Order of two Bloch levels at Γ in a tetragonal lattice with space group P4₃22

A particle in the infinite continuum has H = −∇² + V, with

V = 0.2 C₁ + 0.2 C₂
C₁ = sin x sin z + sin y cos z
C₂ = cos x sin y cos z + sin x cos y sin z

The coordinates are the phases bᵢ·r of the cell's reciprocal basis, so ∇² = ∂x² + ∂y² + 0.75∂z², with energies in units of ħ²b₁²/2m. Reciprocal vectors G = (h, j, l) have integer entries, and |G|² = h² + j² + 0.75l².

At Bloch vector k = (0, 0, 0), sector A is odd under (x, y, z) → (−x, −y, z + π) and (−y, −x, −z + 3π/2). Sector B is even under (−x, y, −z) and (y, x, −z + π/2). Bound their lowest levels, E_A and E_B, and Δ = E_B − E_A.

Bounds and percentage ranges are rounded outwards (lower limits down, upper ones up). Percentages, and bounds on Δ for this V, come from the printed numbers.

Term by term V ≥ −(0.2×2 + 0.2×2) = −0.8, and subdividing the cell proves V ≥ v = −0.401.

Sector A has symmetrized waves of kinetic energy 0.75, 1, 1.75, …, of which 15 are needed.

function | kinetic energy t | mean square
f₁ = cos z + sin z | 0.75 | 1
f₂ = sin x + sin y | 1 | 1
f₃ = cos x cos z + cos y sin z | 1.75 | 1/2
f₄ = sin(x + y) | 2 | 1/2
f₅ = cos(x + y) cos z + cos(x + y) sin z | 2.75 | 1/2
f₆ = cos(x − y) cos z + cos(x − y) sin z | 2.75 | 1/2
f₇ = sin x sin 2z + sin y sin 2z | 4 | 1/2
f₈ = sin x cos 2z − sin y cos 2z | 4 | 1/2
f₉ = cos 2x sin z + cos 2y cos z | 4.75 | 1/2
f₁₀ = sin(x + y) sin 2z | 5 | 1/4
f₁₁ = sin(x − y) cos 2z | 5 | 1/4
f₁₂ = cos(2x + y) cos z + cos(x + 2y) sin z | 5.75 | 1/2
f₁₃ = cos(2x + y) sin z + cos(x + 2y) cos z | 5.75 | 1/2
f₁₄ = cos(2x − y) cos z + cos(x − 2y) sin z | 5.75 | 1/2
f₁₅ = cos(2x − y) sin z + cos(x − 2y) cos z | 5.75 | 1/2

C₁f₁ = (1/2) f₂ + (1/2) f₇ − (1/2) f₈
C₂f₁ = (1/2) f₄ + (1/2) f₁₀ − (1/2) f₁₁
Vf₁ = 0.1 f₂ + 0.1 f₄ + 0.1 f₇ − 0.1 f₈ + 0.1 f₁₀ − 0.1 f₁₁
C₁f₂ = (1/2) f₁ − (1/2) f₅ + (1/2) f₆ − (1/2) f₉
C₂f₂ = (1/2) f₃ − (1/4) f₁₂ − (1/4) f₁₃ + (1/4) f₁₄ − (1/4) f₁₅
Vf₂ = 0.1 f₁ + 0.1 f₃ − 0.1 f₅ + 0.1 f₆ − 0.1 f₉ − 0.05 f₁₂ − 0.05 f₁₃ + 0.05 f₁₄ − 0.05 f₁₅

So f₁ has energy θ = 0.75, and squared couplings (after normalization) w₂ = 0.1² = 0.01, w₄ = 0.1²/2 = 0.005, w₇ = 0.1²/2 = 0.005, w₈ = 0.1²/2 = 0.005, w₁₀ = 0.1²/4 = 0.0025 and w₁₁ = 0.1²/4 = 0.0025. Orthogonal to f₁ and f₂, H ≥ t + v ≥ 1.75 − 0.401 = 1.349. So E = 0.703 is a lower bound if the Schur complement of H − E on f₁ and f₂ is nonnegative. Each other function lowers that by at most the product of its couplings over t + v − E, which leaves [[a, b], [b, c]], with
a = 0.047 − 0.005/0.896 − 0.01/2.896 − 0.005/3.896 ≥ 0.0366
c = 0.297 − 0.005/0.646 − 0.01/1.646 − 0.005/3.646 − 0.005/4.646 ≥ 0.2807
b = 0.1
As a > 0 and ac ≥ b², E_A ≥ 0.703. From above, f₁ + u f₂ has energy (0.75 + 0.2 u + u²)/(1 + u²), and u = −0.35 gives E_A ≤ 0.715.

Sector B starts at t = 0, 1, 1.75, …, of which eleven are needed.

function | t | mean square
g₁ = 1 | 0 | 1
g₂ = cos x + cos y | 1 | 1
g₃ = sin x sin z + sin y cos z | 1.75 | 1/2
g₄ = cos x sin y cos z + sin x cos y sin z | 2.75 | 1/4
g₅ = cos 2x + cos 2y | 4 | 1
g₆ = cos x cos 2z − cos y cos 2z | 4 | 1/2
g₇ = cos 2x cos y + cos x cos 2y | 5 | 1/2
g₈ = sin x sin y sin 2z | 5 | 1/8
g₉ = cos 2x cos 2z − cos 2y cos 2z | 7 | 1/2
g₁₀ = cos 2x cos y cos 2z − cos x cos 2y cos 2z | 8 | 1/4
g₁₁ = sin 2x sin y sin 2z + sin x sin 2y sin 2z | 8 | 1/4

C₁g₁ = g₃
C₂g₁ = g₄
Vg₁ = 0.2 g₃ + 0.2 g₄
C₁g₃ = (1/2) g₁ − (1/4) g₅ + g₈ + (1/4) g₉
C₂g₃ = (1/4) g₂ + (1/4) g₆ − (1/4) g₇ + (1/4) g₁₀ + (1/4) g₁₁
Vg₃ = 0.1 g₁ + 0.05 g₂ − 0.05 g₅ + 0.05 g₆ − 0.05 g₇ + 0.2 g₈ + 0.05 g₉ + 0.05 g₁₀ + 0.05 g₁₁

Here θ = 0, and w₃ = 0.2²/2 = 0.02 and w₄ = 0.2²/4 = 0.01. Keeping g₁ and g₃, with E = −0.0157 below 1 − 0.401:
a = 0.0157 − 0.01/2.3647 ≥ 0.01147
c = 0.88285 − 0.0025/0.6147 − 0.00375/3.6147 − 0.00625/4.6147 − 0.00125/6.6147 − 0.00125/7.6147 ≥ 0.87603
b = 0.1
As a > 0 and ac ≥ b², E_B ≥ −0.0157. From above, g₁ + u g₃ has energy (0.2 u + 0.875 u²)/(1 + 0.5 u²), and u = −0.11 gives E_B ≤ −0.0113.

So far −0.7307 ≤ Δ ≤ −0.7143, which already puts B lower. Now let P project on a sector's n functions of least kinetic energy, listed above or not. Ritz's upper bound ignores the rest. Schur's lower bound keeps the couplings to them, but lowers V to −0.401 among them. Aronszajn's lowers W = V + 0.401 ≥ 0 to WP(PWP)⁻¹PW, and also bounds the second level, which Temple's inequality needs.

sector | n | Ritz (upper) | Schur | Aronszajn | Temple | (upper − best lower)/splitting | time
A | 1 | 0.75 | 0.54 | 0.56 | 0.07 | 26% | 3 ms
A | 4 | 0.715 | 0.703 | 0.704 | 0.646 | 1.5% | 3 ms
A | 10 | 0.7074 | 0.7058 | 0.7058 | 0.6878 | 0.22% | 3 ms
A | 23 | 0.7059688 | 0.7059626 | 0.7059627 | 0.7058153 | 0.00085% | 5 ms
B | 1 | 0.000 | −0.019 | −0.019 | −0.051 | 2.6% | 3 ms
B | 3 | −0.0113 | −0.0157 | −0.0156 | −0.0217 | 0.60% | 3 ms
B | 7 | −0.015052 | −0.015089 | −0.015088 | −0.015253 | 0.0050% | 4 ms
B | 17 | −0.01508580 | −0.01508600 | −0.01508600 | −0.01508780 | 2.8×10⁻⁵% | 3 ms

Hence −0.72105480 ≤ Δ ≤ −0.72104850, and B is lower. Among all the levels at this k (uncertified), E_A is shared by bands 2 and 3 and E_B is band 1.

First-order perturbation theory gives Δ = −0.75. Second order gives 0.75 − 0.01/0.25 − 0.005/1.25 − 0.01/3.25 − 0.005/4.25 ≈ 0.701747 for A, which is provably too low, by 0.58% to 0.59% of |Δ|. For B it gives 0 − 0.02/1.75 − 0.01/2.75 ≈ −0.015065, which is provably too high, by about 0.0029% of |Δ|.

By Hellmann–Feynman, ⟨C⟩ is a level's slope in that term's amplitude. Every term has mean 0 in f₁ and g₁. The means in the converged states are uncertified, and the last column is proved.

term | mean in state A | in state B | Δ without the term
C₁ | −0.35 | −0.11 | [−0.749, −0.748]
C₂ | −0.06 | −0.04 | [−0.723, −0.722]